Six pairs in 12 levels of a rectangular box, with constant pairing

A grain has 12 twofold levels at ε₁, …, ε₁₂ = 0, 0.8, 0.9, 2.5, 5.1, 5.9, 6.1, 6.8, 7.4, 8.6, 9.1, 11. With b_i† creating a pair in level i and n_i = b_i†b_i = 0 or 1, H = Σ 2ε_i n_i − Σ G_ij b_i†b_j, where G_ij = 0.3 for all i and j. Bound the lowest energy E of 12 electrons that are all paired (924 states).

Bounds are rounded outwards (lower ones down, upper ones up). Gaps come from the printed numbers.

The best single filling of six levels gives E ≤ 30.4 − 1.8 = 28.6. Second-order perturbation theory lowers that by 0.3²/0.4 + 0.3²/1.8 + 0.3²/2 + 0.3²/3 + … (36 terms) ≈ 0.631, to 27.969, which the bounds below show to be over E. ⟨H⟩ is linear in the positive matrix P_ij = ⟨b_i†b_j⟩ of trace 6, and a single pair's energies are ≥ −0.58, 1.09, 1.71, 4.70, …, so E ≥ 6·(−0.58) = −3.48. Yang's cap of 6·7/12 = 7/2 on P's eigenvalues gives E ≥ (7/2)·(−0.58) + (5/2)·1.09 ≥ 0.69.

Projected BCS gives E ≤ 27.587 and diagonalization gives E ≤ 27.535, a gain of 1.065 on the single filling, and gaps are shares of that. Minimizing ⟨H⟩ under more and more conditions that every state obeys (⪰ 0 marks a Gram matrix) gives lower bounds:
(1) P ⪰ 0, ⟨n_i⟩ ≤ 1 and Σ⟨n_i⟩ = 6 (78 moments, 30 ms): E ≥ 15.381, gap 1141%. This optimum has |P(1,2)| = 1.00, above √((1 − ⟨n₁⟩)(1 − ⟨n₂⟩)) = √((1 − 1.00)(1 − 1.00)), which (2) forbids.
(2) Holes, ⟨b_i b_j†⟩ ⪰ 0 (78 moments, 40 ms): E ≥ 27.256, gap 26%.
(3) Positive density matrices for all 66 sets of two levels (144 moments, 0.2 s): E ≥ 27.256, no gain to these digits.
(4) ⟨n_i n_j⟩ ⪰ 0 and Σ_j ⟨n_i n_j⟩ = 6⟨n_i⟩ (144 moments, 0.2 s): E ≥ 27.496, gap 3.7%. This optimum violates (5), with the eigenvalue −0.010 at k = 7.
(5) The 24 matrices ⟨m b_i†b_j + (1 − m) b_j b_i†⟩ ⪰ 0, with m = n_k or 1 − n_k and i, j ≠ k (144 moments, 0.3 s): E ≥ 27.497, gap 3.6%.
(6) Both halves of (5) separately, with Σ_(k≠i,j) ⟨n_k b_i†b_j⟩ = 5 P_ij for i ≠ j (804 moments, 0.9 s): E ≥ 27.506, gap 2.7%.
At (5), dropping (2) gives 27.451, (3) gives 27.285 and (4) gives 27.436.

Some of the moments at some of these optima (uncertified), beside the trial states':
optimum | (1) | (2) | (4) | (6) | projected BCS | diagonalization
⟨n₁⟩ | 1.00 | 0.99 | 0.99 | 0.99 | 0.99 | 0.99
⟨n₃⟩ | 1.00 | 0.99 | 0.99 | 0.99 | 0.99 | 0.99
⟨n₄⟩ | 1.00 | 0.97 | 0.98 | 0.98 | 0.98 | 0.98
⟨n₅⟩ | 0.99 | 0.68 | 0.89 | 0.88 | 0.88 | 0.89
⟨n₆⟩ | 0.34 | 0.54 | 0.59 | 0.59 | 0.60 | 0.59
⟨n₇⟩ | 0.28 | 0.46 | 0.35 | 0.35 | 0.34 | 0.35
⟨n₈⟩ | 0.16 | 0.21 | 0.11 | 0.11 | 0.11 | 0.11
⟨n₉⟩ | 0.11 | 0.10 | 0.06 | 0.06 | 0.06 | 0.05
⟨n₁₀⟩ | 0.06 | 0.04 | 0.02 | 0.02 | 0.02 | 0.02
⟨n₁₂⟩ | 0.03 | 0.01 | 0.01 | 0.01 | 0.01 | 0.01
P(6,1) | 0.58 | 0.06 | 0.04 | 0.04 | 0.05 | 0.04
P(6,5) | 0.58 | 0.38 | 0.16 | 0.17 | 0.19 | 0.18
P(6,7) | 0.31 | 0.50 | 0.43 | 0.40 | 0.37 | 0.39
P(6,8) | 0.23 | 0.32 | 0.21 | 0.22 | 0.22 | 0.21
P(6,12) | 0.09 | 0.07 | 0.05 | 0.05 | 0.06 | 0.05
P's top eigenvalue | 6.00 | 1.93 | 1.45 | 1.46 | 1.44 | 1.44

In all, E is 27.506 to 27.535, with the lower bound from step (6), whose own certificate isn't printed. Other sectors are bounded by separate runs of step (6) and of the trial states. A single electron added to level 7 blocks it and brings ε = 6.1, for an energy of 34.186 to 34.196, while 6 pairs have 27.506 to 27.535 and 7 have 39.589 to 39.622. The first minus the mean of the other two, an odd–even difference, is 0.607 to 0.649, so an unpaired electron in this level costs energy.